15 strictly correlated electrons in a dome-shaped cloud

In continuous three-dimensional space, 15 electrons have a density ρ ∝ (1 − r²/4)^(3/2) for r < 2. Pairs at distance d repel with w = 1/d. V is the least mean repulsion of any plan, a joint distribution of the 15 positions with density ρ.

Bounds on V are rounded outwards (lower ones down, upper ones up), and percentages come from the printed numbers unless stated otherwise. Each ⟨1/r⟩_k is rounded up.

A simple plan puts electron k in the k-th concentric shell of unit charge, in a random direction. By Newton's theorem it sees the inner ones as central charges, so V ≤ Σ(k − 1)⟨1/r⟩_k ≤ 1·1.59 + 2·1.31 + 3·1.16 + 4·1.05 + 5·0.963 + 6·0.898 + 7·0.843 + 8·0.796 + 9·0.753 + 10·0.715 + 11·0.678 + 12·0.642 + 13·0.604 + 14·0.556 ≤ 79.1.

Upper bounds. The mean number N(r) within r is 1, 2, … at r = 0.552, 0.707, 0.820, 0.916, 1.00, 1.08, 1.15, 1.22, 1.29, 1.36, 1.44, 1.52, 1.60, 1.71. Cut ρ into 1500 thin shells of equal weight, deal them into 100 equally likely configurations, optimize each one's angles and rotate it at random. Placing electrons at N(r) = t, 1 + t, 2 + t, … for 0 < t < 1 gives V ≤ 67.997, the zigzag t, 2 − t, 2 + t, 4 − t, 4 + t, … gives 67.932, and annealing the deal gives 67.915 (8 s).

Lower bounds. Suppose w ≥ g = u(r) + u(r′) + Σ_{l≤L} K_l(r, r′) P_l(cos θ) at all radii and mutual angles θ, where each kernel K_l is positive semidefinite. Summed over all pairs and self-pairs, its term is a sum of squared multipole moments, which average at least those of ρ (zero for l > 0). So V ≥ 14∫ρu + ½∬ρρK₀ − ½Σ∫ρK_l(r, r). A semidefinite program finds g in 20 radial splines, and interval arithmetic checks it everywhere, lowering it slightly where needed. Gaps to the best plan are relative to its repulsion:
L | unknowns | V ≥ | gap | time | g at r = r′ = 1.2
0 | 210 | 47.797 | 30% | 6 s | 0.417
1 | 420 | 63.002 | 7.2% | 8 s | 0.588 + 0.258 cos θ
2 | 630 | 66.245 | 2.5% | 8 s | 0.642 + 0.344 cos θ + 0.119 P₂
3 | 840 | 67.616 | 0.44% | 10 s | 0.680 + 0.415 cos θ + 0.202 P₂ + 0.075 P₃
4 | 1050 | 67.854 | 0.090% | 12 s | 0.696 + 0.446 cos θ + 0.244 P₂ + 0.108 P₃ + 0.030 P₄
6 | 1470 | 67.862 | 0.078% | 16 s | 0.700 + 0.455 cos θ + 0.257 P₂ + 0.119 P₃ + 0.038 P₄ + 0.004 P₅
Terms of g under 0.0005 in size are left out.

So 67.862 ≤ V ≤ 67.915. What follows is uncertified. In the best plan, multipole fluctuations account for 2% of the unrounded gap (l = 1), 5% (l = 2), 9% (l = 3), 6% (l = 4) and 4% (l = 5). The rest is any other l, w − g on the plan's pairs, and discretization.

The bound's derivative approximates the Kantorovich potential v = δV/δρ; a trap −v would balance the repulsion. The last three columns are averages over the best plan, for an electron at r and for the count within r:
r | N(r) | ρ | v − v(1.9) | r² × outward force | distance to nearest neighbour | count's variance
0.32 | 0.20 | 1.5 | 5.72 | 0.18 | 0.96 | 0.2
0.46 | 0.59 | 1.4 | 5.42 | 0.53 | 0.97 | 0.2
0.72 | 2.11 | 1.2 | 4.61 | 1.88 | 0.99 | 0.6
0.89 | 3.72 | 1.1 | 3.94 | 3.32 | 0.99 | 0.9
1 | 5.00 | 0.99 | 3.48 | 4.33 | 1.0 | 1.0
1.1 | 6.30 | 0.89 | 3.05 | 5.27 | 0.99 | 1.0
1.2 | 7.68 | 0.78 | 2.61 | 6.21 | 1.0 | 2.0
1.4 | 10.49 | 0.55 | 1.77 | 7.90 | 1.1 | 1.9
1.5 | 11.80 | 0.44 | 1.38 | 8.64 | 1.2 | 1.6
1.6 | 12.95 | 0.33 | 1.00 | 9.35 | 1.3 | 0.4
1.8 | 14.55 | 0.13 | 0.315 | 10.51 | 1.2 | 0.2
1.9 | 14.91 | 0.046 | 0 | 10.96 | 1.3 | 0.1

How closely the rounded series for g follow w at r = r′ = 1.2:
θ | w | L = 1 | L = 2 | L = 4 | L = 6
15° | 3.192 | 0.837 | 1.081 | 1.454 | 1.495
30° | 1.610 | 0.811 | 1.014 | 1.271 | 1.293
45° | 1.089 | 0.770 | 0.915 | 1.041 | 1.048
60° | 0.833 | 0.717 | 0.799 | 0.833 | 0.833
75° | 0.684 | 0.655 | 0.683 | 0.681 | 0.681
90° | 0.589 | 0.588 | 0.583 | 0.585 | 0.586
105° | 0.525 | 0.521 | 0.505 | 0.525 | 0.525
120° | 0.481 | 0.459 | 0.455 | 0.481 | 0.481
150° | 0.431 | 0.365 | 0.418 | 0.428 | 0.430
180° | 0.417 | 0.330 | 0.417 | 0.416 | 0.417

Each program's dual is a relaxed pair distribution. In any plan 15 + 2⟨Σ_{i<j} P_l(cos θ)⟩ is a mean square, but these distributions need to keep it nonnegative only for l ≤ L:
l | L = 1 | L = 2 | L = 4 | L = 6 | plan
1 | 0.2 | 0.05 | 0.02 | 0.02 | 0.1
2 | −86 | 1.2 | 0.8 | 0.8 | 1.0
3 | 36 | −78 | 2.3 | 2.9 | 2.4
4 | 85 | 91 | 0.9 | 0.8 | 1.0
5 | −10 | 5 | −8 | 0.8 | 1.8
6 | −37 | 61 | 72 | 65 | 57